Density-matrix conditions for pyridazine in the Pariser–Parr–Pople model

The molecule is C₄H₄N₂, with the SMILES c1ccnnc1. Its six heavy atoms, numbered in that order, have one π orbital each, and the six bonds are 1–2–3–4–5–6 and 1–6. The Hamiltonian is H = −t Σ hᵢⱼ + Σ εᵢnᵢ + U Σ nᵢ↑nᵢ↓ + Σ Vᵢⱼ(nᵢ − 1)(nⱼ − 1), where hᵢⱼ = Σσ (c†ᵢσ cⱼσ + h.c.) hops along a bond. Here t = 2.4 eV and U = 11.26 eV. The site energy εᵢ is −2 eV on nitrogens 4 and 5, and 0 elsewhere. The geometry is idealized as flat, with bonds of 1.4 Å and regular rings. The last sum has each pair of atoms once. At r Å apart, Vᵢⱼ is Ohno's form U/√(1 + (Ur/14.4)²) rounded to 0.01 eV, which at the shortest distances gives 7.59 eV at 1.40 Å, 5.25 eV at 2.425 Å and 4.68 eV at 2.80 Å.

We bound E₀, the lowest energy of this finite lattice model with six π electrons and any spin, by minimizing ⟨H⟩ under conditions that every two-electron density matrix obeys. The dual solutions are verified in interval arithmetic.

Bounds are rounded outwards (lower ones down, upper ones up). Gaps, gains and their percentages come from the printed numbers.

The Hückel levels are −5.802, −3.145, −2.861, 1.289, 2.147 and 4.372 eV, so six free electrons close a shell below a gap of 4.150 eV. The best determinant found gives E₀ ≤ −17.437 eV and a Lanczos vector of spin 0 over 400 determinants gives E₀ ≤ −18.222 eV, a correlation energy of 0.785 eV.

Averaged over spin rotations and the symmetry (1↔2, 3↔6, 4↔5), the one- and two-electron density matrices have 201 distinct entries, which fix ⟨H⟩ and are tied by ⟨Σnᵢ⟩ = 6 and ⟨c†c(Σnᵢ − 6)⟩ = 0. Condition D asks for ⟨A†A⟩ ≥ 0 for every combination A of products cc, which gives blocks of 21 singlet and 15 triplet pairs. Alone, it lets all 15 electron pairs take the ground state of two electrons with the one-body terms divided by 5, after the products of charges are expanded. That energy is at least −8.9661 eV for a singlet and −8.8345 eV for a triplet, so E₀ ≥ 91.08 + 15×(−8.9661) = −43.4115 eV. This puts 3.66 electrons in one orbital.

Q does the same for c†c†, and G for c†c less a constant, with 36 charge and 36 spin operators. T1 and T2 ask for ⟨A†A + AA†⟩ ≥ 0 with A made of ccc or of c†cc, in which three-electron terms cancel; T2 has 216 spin-½ and 90 spin-3/2 operators. Symmetry splits the blocks further.

conditions | largest block | seconds | E₀ ≥ | gap/correlation energy
DQ | 12 | 0.07 | −24.881 | 848%
DG | 18 | 0.2 | −18.385 | 21%
DQG | 18 | 0.2 | −18.357 | 17%
DQG + T1 | 35 | 0.5 | −18.249 | 3.4%
DQG + T2 terms within a bond | 21 | 0.3 | −18.357 | 17%
DQG + T2 terms on any two atoms | 48 | 0.4 | −18.327 | 13%
DQG + T1 + T2 | 108 | 2.7 | −18.237 | 1.9%

The optima found violate the missing conditions by these lowest eigenvalues, for A with a unit vector of coefficients over distinct products of spin orbitals.

optimum | Q (singlet, triplet) | G (charge, spin) | T1 (spin ½, 3/2) | T2 (spin ½, 3/2)
D | −1.6, −1.6 | −4.7, −7.3 | −2.0, −2.0 | −7.3, −7.3
DQ | imposed | −2.0, −1.3 | −0.50, −0.50 | −2.0, −1.3
DG | −0.022, −0.0018 | imposed | −0.023, −0.0066 | −0.028, −0.012
DQG | imposed | imposed | −0.0085, −0.0059 | −0.013, −0.0096
DQG + T1 | imposed | imposed | imposed | −0.00082, −0.00059

A most violated T2 operator at the DQG optimum has 5%, 30% and 65% of its weight on one, two and three atoms. Of the 0.120 eV that T1 and T2 gain together, T1 alone brings 90% and T2 within bonds 0%. Taking one block out of DQG lowers its unrounded bound (in eV) by 3.754 for G's charge block, 0.252 for G's spin block, 0.026 for D's singlets and 0.026 for Q's singlets, and by under 0.001 for D's triplets or Q's triplets. Some of the uncertified optimal moments compare with the symmetry-averaged trial state's as follows.

moment | DQ | DQG | all five | trial state
⟨n₁⟩ | 1.000 | 0.979 | 0.980 | 0.980
⟨n₃⟩ | 1.000 | 0.913 | 0.911 | 0.911
⟨n₄⟩ | 1.000 | 1.108 | 1.109 | 1.109
⟨n₁↑n₁↓⟩ | 0.000 | 0.183 | 0.191 | 0.192
⟨n₃↑n₃↓⟩ | 0.000 | 0.153 | 0.160 | 0.161
⟨n₄↑n₄↓⟩ | 0.000 | 0.252 | 0.260 | 0.261
⟨h₁₂⟩ | 0.000 | 1.298 | 1.309 | 1.311
⟨h₁₆⟩ | 0.000 | 1.244 | 1.249 | 1.250
⟨h₃₄⟩ | 0.000 | 1.296 | 1.308 | 1.310
⟨h₄₅⟩ | 0.000 | 1.224 | 1.227 | 1.228
⟨S₁·S₂⟩ | 0.000 | −0.242 | −0.233 | −0.233
⟨S₁·S₆⟩ | 0.000 | −0.224 | −0.212 | −0.211
⟨S₃·S₄⟩ | 0.000 | −0.239 | −0.230 | −0.230
⟨S₄·S₅⟩ | 0.000 | −0.215 | −0.203 | −0.202
natural occupation 2 | 1.000 | 1.938 | 1.942 | 1.945
natural occupation 3 | 1.000 | 1.935 | 1.940 | 1.943
natural occupation 4 | 1.000 | 0.067 | 0.062 | 0.059
natural occupation 5 | 1.000 | 0.060 | 0.055 | 0.053

As the electron number N varies, the first three rungs give these lower bounds.

N | best determinant | trial spin | E₀ ≤ | DQ | DG | DQG | last gap/correlation energy
4 | −9.847 | 0 | −10.297 | −12.698 | −10.605 | −10.547 | 56%
5 | −17.065 | 1/2 | −17.714 | −21.726 | −18.123 | −17.993 | 43%
6 | −17.437 | 0 | −18.222 | −24.881 | −18.385 | −18.357 | 17%
7 | −7.260 | 1/2 | −7.879 | −11.801 | −8.446 | −8.133 | 41%
8 | 10.084 | 0 | 9.595 | 7.162 | 8.816 | 9.322 | 56%